Quantum bond vibrations in a C₁₅H₁₁⁺ skeleton with one four-membered ring, one seven-membered ring and one eight-membered ring

In a Su–Schrieffer–Heeger model without Coulomb terms, 14 π electrons in all, each of spin ½, move on 15 carbon atoms, bonded along 1–2–3–4–1, 2–10–9–8–7–6–5–3, 5–15–14–13–12–11–6. The one-electron matrix h has −t on each of the 17 bonds, and each t is the coordinate of its own untruncated oscillator, with the potential (t − 1)²/κ and the quantum ω. In units of an unstrained bond's hopping, κ = 1 and ω = 0.1. Enclose the ground energy E, counted from the free oscillators' zero-point energy.

Bounds are rounded outwards (lower ones down, upper ones up), and both terms of a bond's energy are rounded so as to lower it. The tables' gaps come from the printed numbers.

At t = 1, det(x + h) = x(x³ + x² − 2x − 1)(x¹¹ − x¹⁰ − 14x⁹ + 13x⁸ + 69x⁷ − 57x⁶ − 145x⁵ + 98x⁴ + 123x³ − 56x² − 32x + 9). The occupied Hückel levels are −2.437, −2.012, −1.700, −1.433, −1.247, −0.711, −0.240, which before rounding give −19.559. A Lewis structure that doubles 2–10, 3–4, 5–15, 6–7, 8–9, 11–12, 13–14, at t = 2, gives E ≤ −7·3 = −21.

At any geometry the electrons' energy is at least −tr|X| − μ, with X = h − μ, and tr|X| ≤ tr(A + XA⁻¹X)/2 for every matrix A > 0. That is quadratic in the t's, so H lies above a set of softened harmonic oscillators. For μ = 0 and a diagonal A, each atom adds −A/2. A bond gains −ct², with c the mean of 1/A on its two atoms, and its ground energy is −c/(1 − κc) + (ω/2)(√(1 − κc) − 1).
A = 2.5, as in McClelland's bound, gives E ≥ −15·1.25 − 17(0.6667 + 0.0113) = −30.276. Better, take A = 2.4 on the eleven atoms with two bonds and 2.8 on the four atoms with three bonds:
eight bonds of type 2–2: c = 5/12, 1 − κc = 7/12, energy −0.7143 − 0.0119
six bonds of type 2–3: c = 65/168, 1 − κc = 103/168, energy −0.6311 − 0.0109
three bonds of type 3–3: c = 5/14, 1 − κc = 9/14, energy −0.5556 − 0.01
So E ≥ −(11·2.4 + 4·2.8)/2 − 8·0.7262 − 6·0.642 − 3·0.5656 = −30.1584.

From above, relaxing the bonds to t = 1 + κp, with p the bond order, moves the levels to −3.70, −3.15, −2.78, −2.33, −2.04, −1.14, −0.71, at an elastic cost of 6.139. From the unrounded levels, that determinant gives E ≤ −25.565, and mixing in states with one phonon and one electron–hole pair gives E ≤ −25.644 (20 ms). The unrounded levels' HOMO–LUMO gap goes from 0.240 to 0.977. The tables give upper minus lower bound relative to the upper bound's gain over Hückel, here 6.085. The choice A = |X|, with μ at the Fermi level, makes the inequality exact at one geometry. At the relaxed one its diagonal is 1.87, 2.24, 2.20, 1.92, 2.39, 2.39, 2.06, 2.14, 2.09, 2.12, 2.06, 2.15, 2.08, 2.16, 2.06. The first two rows are worked above, and the last bound is a separate certificate with a full matrix A.
A | E ≥ | gap
a number | −30.276 | 76%
by number of bonds | −30.1584 | 74%
|X| with every t ≈ 1.57 | no bound: the oscillators are unstable | undefined
|X| at the relaxed geometry | no bound: the oscillators are unstable | undefined
optimized (0.3 s) | −26.079 | 7.1%

The optimized A leaves frequencies of 0.04 to 0.81 times ω. Against the determinant it loses 0.514, 28% of that in the potential's minimum and 72% in zero-point energy, while the phonon admixture gains 0.079. Uncertified:
bonds | Hückel p | relaxed t | mean t in the lower bound
1–2 | 0.63 | 1.78 | 1.50
1–4 | 0.49 | 1.36 | 1.60
2–3 | 0.14 | 0.97 | 1.23
2–10 | 0.68 | 1.56 | 1.60
3–4 | 0.65 | 1.79 | 1.53
3–5 | 0.62 | 1.53 | 1.53
5–6 | 0.41 | 1.46 | 1.44
5–15 | 0.54 | 1.57 | 1.56
6–7 | 0.58 | 1.51 | 1.49
6–11 | 0.58 | 1.59 | 1.59
7–8 | 0.63 | 1.74 | 1.71
8–9 | 0.65 | 1.55 | 1.55
9–10 | 0.59 | 1.72 | 1.66
11–12 | 0.65 | 1.66 | 1.64
12–13 | 0.64 | 1.64 | 1.63
13–14 | 0.61 | 1.62 | 1.61
14–15 | 0.69 | 1.68 | 1.67

one change | range of relaxed t | E ≥, relaxed A | E ≥, optimized A | E ≤ | gap
ω = 0.03 | as above | unstable | −25.830 | −25.590 | 4.0%
ω = 0.3 | as above | unstable | −26.783 | −25.777 | 16%
ω = 0.5 | as above | unstable | −27.424 | −25.889 | 24%
ω = 1 | as above | unstable | −28.848 | −26.108 | 42%
κ = 0.1 | 1.01 to 1.07 | −20.224 | −20.221 | −20.164 | 9.4%
κ = 0.2 | 1.02 to 1.14 | −20.881 | −20.873 | −20.769 | 8.6%
κ = 0.3 | 1.03 to 1.21 | −21.534 | −21.521 | −21.375 | 8.0%
κ = 1.2 | 0.94 to 2.01 | unstable | −27.403 | −26.887 | 7.0%
κ = 1.5 | 0.92 to 2.34 | unstable | −29.408 | −28.789 | 6.7%